Is there a gap in a qubit chain with the moves 001 ↔ 100 and 101 ↔ 110?

Each site of an infinite chain has the states |0⟩, |1⟩, and H = Σhᵢ, where hᵢ acts on 3 consecutive sites as P₁ + 2P₂ + P₃, with orthogonal projectors on
P₁: |001⟩ + 2|100⟩
P₂: 2|101⟩ − |110⟩
P₃: the span of |010⟩, |011⟩, |111⟩
Bound Δ, the infimum of the positive spectrum over all finite defects and domain walls between zero-energy states.

All bounds are rounded outwards (lower ones down, upper ones up). The percentage width comes from the printed bounds, as does the percentage after “at least”, which is rounded down.

The moves conserve the count N(1). Up to period 3, the repeating pattern on which no term acts is 0.

Upper bounds. H maps a finite defect in such patterns only to other shapes and positions of it, and any positive level among these is at least Δ (z is the Bloch phase per step, tried at ±1). A search of hundreds of defects for low levels gave this example:
- …000 1 000… only hops, in steps of 2. On it 5H = 10 + 2z + 2z⁻¹. At z = −1 this is 6/5.

On 4 sites, h₁+h₂ splits the strings on which it acts into connected classes:
0001 0100: [[1,2], [2,9]]/5, characteristic polynomial 5x² − 10x + 1, eigenvalues (5 − 2√5)/5, (5 + 2√5)/5
0010 1000: [[6,2], [2,4]]/5, characteristic polynomial 5x² − 10x + 4, eigenvalues (5 − √5)/5, (5 + √5)/5
0011 1001 1010 1100: [[6,2,0,0], [2,5,0,2], [0,0,13,−4], [0,2,−4,6]]/5, characteristic polynomial (x − 1)(25x³ − 125x² + 168x − 52), eigenvalues 0.442, 1, 1.58, 2.98
0101 0110: [[13,−4], [−4,7]]/5, eigenvalues 1, 3
0111 (and 1 more with this spectrum): 2
1011 1101 1110: [[13,−4,0], [−4,10,−4], [0,−4,7]]/5, characteristic polynomial (x − 2)(25x² − 100x + 59), eigenvalues (10 − √41)/5, 2, (10 + √41)/5

On 5 sites, h₁+h₂+h₃ has these lowest classes:
00001 00100 10000: [[1,2,0], [2,10,2], [0,2,4]]/5, characteristic polynomial 25x³ − 75x² + 46x − 4, eigenvalues 0.104, 0.701, 2.19
00010 01000: [[6,2], [2,9]]/5, eigenvalues 1, 2
00011 01001 01010 01100: [[6,2,0,0], [2,10,0,2], [0,0,18,−4], [0,2,−4,11]]/5, characteristic polynomial 125x⁴ − 1125x³ + 3490x² − 4440x + 1952, eigenvalues 1.01, 1.65, 2.37, 3.98
00101 00110 10001 10010 10100 11000: [[14,−4,2,0,0,0], [−4,8,0,2,0,0], [2,0,5,0,2,0], [0,2,0,10,0,2], [0,0,2,0,17,−4], [0,0,0,2,−4,6]]/5, eigenvalues 0.668, 0.947, 1.16, 2.22, …
00111 10011 10101 10110 11001 11010 11100: [[11,2,0,0,0,0,0], [2,10,0,0,2,0,0], [0,0,21,−4,−4,0,0], [0,0,−4,15,0,−4,0], [0,2,−4,0,7,0,2], [0,0,0,−4,0,15,−4], [0,0,0,0,2,−4,11]]/5, eigenvalues 0.884, 1.55, 1.80, 2.49, …
01011 01101 01110: [[18,−4,0], [−4,15,−4], [0,−4,12]]/5, characteristic polynomial (x − 3)(25x² − 150x + 184), eigenvalues (15 − √41)/5, 3, (15 + √41)/5
10111 11011 11101 11110: [[18,−4,0,0], [−4,15,−4,0], [0,−4,15,−4], [0,0,−4,12]]/5, characteristic polynomial 25x⁴ − 300x³ + 1293x² − 2358x + 1528, eigenvalues 1.60, 2.43, 3.57, 4.40

A short certificate, checked exactly, is M = 0.15{h₁,h₂} + 0.75{h₂,h₃} + 0.1{h₃,h₄} + 0.4{h₁,h₃} + 0.6{h₂,h₄} + {h₁,h₄} + ΣᵢΣ_P aᵢ(P) g(P) Pᵢ ≥ 0, where h = Σg(P) P:
projector | g | a₁, a₂, a₃, a₄ | g − Σa
P₁ | 1 | 0.17, 0.3, −0.67, 0.11 | 1.09
P₂ | 2 | 1.7, −1.1, 0.3, 0.01 | 1.09
P₃ | 1 | 0.03, −0.36, 0.1, 0.14 | 1.09
The anticommutators have total weight 1 at each distance up to 3, as in H², and farther terms commute and have products ≥ 0. So the translates of M add up to at most H² − 1.09H, and Δ ≥ 1.09.

Lower bounds. Let εₘ be the least nonzero level of m consecutive terms with open ends. Terms more than 2 apart commute, so their products are ≥ 0, and ‖h‖ ≤ 2. Squaring the block and adding its translates, as Knabe did, then gives Δ ≥ (mεₘ − 2² × 2)/(m − 2), which no length below makes positive. More flexibly, a semidefinite program makes Σᵢⱼhᵢhⱼ/(m − |i − j|) − γΣhᵢ/m + Y⊗1 − 1⊗Y ≥ 0 on the block, where Y acts on the excited states of m − 1 terms, within each class of strings that they connect. Over all translates Y cancels and only distant products are missing, so H² ≥ γH and Δ ≥ γ.
m | largest matrix | εₘ ≥ | in the class of | unknowns in Y | γ | seconds
3 | 7 | 0.1039 | 00001 | 27 | 1.19999 | 0.06
4 | 13 | 0.1108 | 000001 | – | not run | 0.01
5 | 24 | 0.1107 | 0000001 | – | not run | 0.02
6 | 46 | 0.1110 | 00000001 | – | not run | 0.03
7 | 86 | 0.1110 | 000000001 | – | not run | 0.04
8 | 166 | 0.1111 | 0000000001 | – | not run | 0.09
9 | 314 | 0.1111 | 00000000001 | – | not run | 0.2

What mattered at m = 3. Each version of that inequality is limited by a worst block state (uncertified), whose products at distance 0, 1, … add up to about the best γ, in units of its energy. With Y = 0 it has 15, 26, 59% of its energy on successive terms, whereas Y forces equal shares.
version | % of its energy in the leading parts of h | products by distance | γ
Y = 0 | P₁: 74, P₃: 26 | 1.000, −0.794, −0.706 | none
full | P₃: 83, P₁: 17 | 1.000, 0.333, −0.133 | 1.19999

So 1.19999 ≤ Δ ≤ 6/5, a width of under 0.001% of the upper bound. The level ε₉ ≤ 0.1112, with ≈0, ≈0, ≈0, <1, <1, 2, 3, 42, 53% of its energy on successive terms, lies at least 90% below Δ: the ends put it inside the bulk gap.